Slicing a valley into transverse oscillators

(a) A particle in two dimensions has H = −∇² + V with V = x⁴/2 + 2x³ + (3x² + 1)²(y − x²)² (ħ²/2m = 1). E₀ is its lowest energy. Bound E₀ from below by solving for y at fixed x, and from above by a trial state.
(b) As in (a), with V = x⁴/2 + 4x³ + (3x² + 1)²(y − x²)².

Bounds are rounded outwards (lower ones down, upper ones up). Gaps and percentages come from the rounded numbers as printed.

(a) At fixed x the y oscillator has energy at least 3x² + 1. So E₀ is at least the lowest level of a particle on the line, for which now V = x⁴/2 + 2x³ + 3x² + 1. For real W(x), integrating ‖ψ′ + Wψ‖² by parts gives H = A†A + U, with A = d/dx + W and U = V + W′ − W². As A†A ≥ 0, E₀ ≥ inf U, and a number lies under U if the difference can be written with no negative term.

With W = ax, U = x⁴/2 + 2x³ + (3 − a²)x² + a + 1, and inf U is largest near a = 1.00. For W = x,
  W′ = 1 and W² = x²
  U = x⁴/2 + 2x³ + 2x² + 2
  U − 2 = x⁴/2 + 2x³ + 2x² = (1/2)x²(x + 2)² ≥ 0
so E₀ ≥ 2.

With W = bx² + ax, U = (1/2 − b²)x⁴ + (2 − 2ab)x³ + (3 − a²)x² + 2bx + a + 1, and inf U is largest near a = 1.27 and b = 0.251. For W = x²/3 + 4x/3,
  W′ = 2x/3 + 4/3 and W² = x⁴/9 + 8x³/9 + 16x²/9
  U = 7x⁴/18 + 10x³/9 + 11x²/9 + 2x/3 + 7/3
  U − 13/6 = 7x⁴/18 + 10x³/9 + 11x²/9 + 2x/3 + 1/6 = (x + 1)²[(1/6)(x + 1)² + 2x²/9] ≥ 0
so E₀ ≥ 13/6 > 2.16.

With W = kx² + bx + a, U = (1/2 − k²)x⁴ + (2 − 2bk)x³ + (−2ak − b² + 3)x² + (2k − 2ab)x − a² + b + 1, and inf U is largest near a = 0.336, b = 1.63 and k = 0.500. For W = x²/2 + 3x/2 + 1/4,
  W′ = x + 3/2 and W² = x⁴/4 + 3x³/2 + 5x²/2 + 3x/4 + 1/16
  U = x⁴/4 + x³/2 + x²/2 + x/4 + 39/16
  U − 19/8 = x⁴/4 + x³/2 + x²/2 + x/4 + 1/16 = (1/4)x²(x + 1)² + (1/4)(x + 1/2)² ≥ 0
so E₀ ≥ 19/8 > 2.37.

Upper bound, in the plane. Under ψ², let x and y − κx² be independent Gaussians with variances α and β, and means x₀ and 0. The Gaussian has ⟨H⟩ = 1/(4α) + 1/(4β) + κ²(x₀² + α)/β + x₀⁴/2 + 2x₀³ + 3x₀²α + 6x₀α + 3α²/2 + β(9x₀⁴ + 54x₀²α + 6x₀² + 27α² + 6α + 1) + (1 − κ)²(9x₀⁸ + 252x₀⁶α + 6x₀⁶ + 1890x₀⁴α² + 90x₀⁴α + 3780x₀²α³ + x₀⁴ + 270x₀²α² + 945α⁴ + 6x₀²α + 90α³ + 3α²), and α = 1/6, β = 1/3, κ = 2/3 and x₀ = 0 give E₀ ≤ 3/2 + 3/4 + 2/9 + 1/24 + 11/12 + 59/432 = 1541/432 < 3.57.

So 2.37 ≤ E₀ ≤ 3.57, a gap of 7.1% of the zero-point energy (16.8). Numerically (uncertified) E₀ ≈ 3.306. On the same scale the lower bounds 2.00, 2.16 and 2.37 miss it by 7.8%, 6.8% and 5.6%, and the upper by 1.6%. The problem on the line has its level near 2.586, so slicing causes 77% of the best lower bound's miss.

(b) At fixed x the y oscillator has energy at least 3x² + 1. So E₀ is at least the lowest level of a particle on the line, for which now V = x⁴/2 + 4x³ + 3x² + 1.

With W = bx² + a, U = (1/2 − b²)x⁴ + 4x³ + (3 − 2ab)x² + 2bx + 1 − a², and inf U is largest near a = 10.6 and b = −0.363. For W = 10 − x²/3,
  W′ = −2x/3 and W² = x⁴/9 − 20x²/3 + 100
  U = 7x⁴/18 + 4x³ + 29x²/3 − 2x/3 − 99
  U + 113 = 7x⁴/18 + 4x³ + 29x²/3 − 2x/3 + 14 = (7/18)(x² + 36x/7 − 3/2)² + (23/42)(x + 112/23)² + 77/552 ≥ 0
so E₀ ≥ −113.

Upper bound, in the plane. The Gaussian has ⟨H⟩ = 1/(4α) + 1/(4β) + κ²(x₀² + α)/β + x₀⁴/2 + 4x₀³ + 3x₀²α + 12x₀α + 3α²/2 + β(9x₀⁴ + 54x₀²α + 6x₀² + 27α² + 6α + 1) + (1 − κ)²(9x₀⁸ + 252x₀⁶α + 6x₀⁶ + 1890x₀⁴α² + 90x₀⁴α + 3780x₀²α³ + x₀⁴ + 270x₀²α² + 945α⁴ + 6x₀²α + 90α³ + 3α²), and α = 1/6, β = 1/3, κ = 5/6 and x₀ = −1/6 give E₀ ≤ 3/2 + 3/4 + 175/432 − 767/2592 + 457/432 + 374233/6718464 < 3.5.

So −113.0 ≤ E₀ ≤ 3.5, a gap of 53% of the zero-point energy (219). Numerically (uncertified) E₀ ≈ 3.17. On the same scale the lower bound misses it by 53%, and the upper by 0.15%. The problem on the line has its level near −111.15, so slicing causes 98% of the best lower bound's miss.